Lowest level of a decomino with repulsive, free and hard walls

· A · B ·
· C D E F
G H I · ·
J · · · ·

In the union of these 10 unit squares, a particle has the energy ∫|∇ψ|² + ∮αψ², so that ∂ψ/∂n + αψ = 0 on the boundary. Here α = ∞ (hard, ψ = 0) along the left of GJ and the right of I; α = 0 (free, or Neumann) along the right of J and the top of A; and α = 1 on every other wall. Bound the lowest eigenvalue λ, in the continuum. Which shared edges matter most to the lower bound?

Bounds are rounded outwards (lower ones down, upper ones up). Gaps and losses come from the printed bounds.

Along a straight run of squares, the energy per unit probability is at least the lowest level of an interval with the same length and end coefficients.

direction | runs | length | α at the ends | level ≥
along x | A, B | 1 | 1, 1 | 1.707
along x | CDEF | 4 | 1, 1 | 0.289
along x | GHI | 3 | ∞, ∞ | 1.096
along x | J | 1 | 0, ∞ | 2.467
along y | ACH | 3 | 0, 1 | 0.157
along y | BE, DI, GJ | 2 | 1, 1 | 0.740
along y | F | 1 | 1, 1 | 1.707

No square's two runs are cheaper than C's, so slicing gives λ ≥ 0.446.

From above, try a piecewise bilinear ψ with these corner values:

 · 15 15  2  3  ·
 · 16 16  7  4  2
 0 14 19  0  4  2
 0 10 11  0  ·  ·
 0  3  ·  ·  ·  ·

Summed over A to J, ∫|∇ψ|² = (6 + 76 + 64 + 1300 + 124 + 24 + 904 + 286 + 1510 + 376)/6 = 2335/3 and ∫ψ² = (8652 + 610 + 9532 + 4594 + 556 + 336 + 1744 + 6700 + 2764 + 556)/36 = 9011/9. The integral of ψ² is 1133 where α = 1. So λ ≤ 17202/9011 ≤ 1.910.

Hersch's method gives each shared edge its own number p, and adds p∫ψ² over that edge to the energy on one side and −p∫ψ² on the other, which changes nothing in total. Each square then separates into intervals with these Robin coefficients at their ends (α at walls), and λ is at least the lowest square's level. The table gives each interval's two coefficients and its ground state, with rounded constants and coordinates measured within the square, and adds up the exact levels, each rounded down.

square | x ends: ground state | y ends: ground state | level ≥
A | (1, 1): cos(1.31x − 0.65) | (−0.21, 0): cosh(0.475(1−y)) | 1.707 − 0.226 = 1.481
B | (1, 1): cos(1.31x − 0.65) | (−0.62, 1): sinh(0.462(1−y) + 0.50) | 1.707 − 0.214 = 1.493
C | (1, 0.28): cos(1.03x − 0.77) | (0.22, 0.21): cos(0.644y − 0.33) | 1.068 + 0.415 = 1.483
D | (−0.28, 0.32): sinh(0.221(1−x) + 0.85) | (0.78, 1): cos(1.24y − 0.56) | −0.049 + 1.537 = 1.488
E | (−0.32, 0.62): sin(0.304(1−x) + 0.46) | (1, 0.62): cos(1.18y − 0.70) | 0.092 + 1.401 = 1.493
F | (−0.62, 1): sinh(0.462(1−x) + 0.50) | (1, 1): cos(1.31y − 0.65) | −0.214 + 1.707 = 1.493
G | (∞, −1.07): sinh(0.461x) | (0.99, 1): cos(1.30y − 0.65) | −0.213 + 1.699 = 1.486
H | (1.07, 0.22): cos(1.02x − 0.81) | (1, −0.22): sin(0.665y + 0.59) | 1.042 + 0.441 = 1.483
I | (−0.22, ∞): sin(1.42(1−x)) | (1, −0.78): sinh(0.723y + 0.91) | 2.007 − 0.523 = 1.484
J | (∞, 0): sin(πx/2) | (1, −0.99): sinh(0.988y + 2.6) | 2.467 − 0.977 = 1.490

Hence λ ≥ 1.481, set by A. Subdividing tightens this. Each row below uses the optimal p on its grid for the lower bound, and Rayleigh–Ritz with piecewise biquadratic functions for the upper one. Graded parts grow as 1:3:5:… from both ends.

parts per side | numbers p | functions | lower | upper | gap/upper | time
1 | 10 | 53 | 1.485 | 1.612 | 7.9% | 6 ms
2 equal | 60 | 187 | 1.515 | 1.596 | 5.1% | 10 ms
4 graded | 280 | 695 | 1.544 | 1.580 | 2.3% | 30 ms
8 graded | 1200 | 2671 | 1.559 | 1.574 | 0.95% | 80 ms
16 graded | 4960 | 10463 | 1.5656 | 1.5717 | 0.39% | 0.4 s

The undivided squares give 1.485 with optimal p. Here one edge at a time is held at p = 0, a plain Neumann cut, and the others are re-optimized.

edge | size of its best p | λ ≥ | loss
G–H | 1.07 | 1.314 | 0.171
D–I | 0.77 | 1.356 | 0.129
B–E | 0.62 | 1.397 | 0.088
D–E | 0.33 | 1.421 | 0.064
E–F | 0.62 | 1.424 | 0.061
A–C | 0.21 | 1.425 | 0.060
C–D | 0.28 | 1.435 | 0.050
G–J | 0.99 | 1.454 | 0.031
C–H | 0.22 | 1.462 | 0.023
H–I | 0.22 | 1.469 | 0.016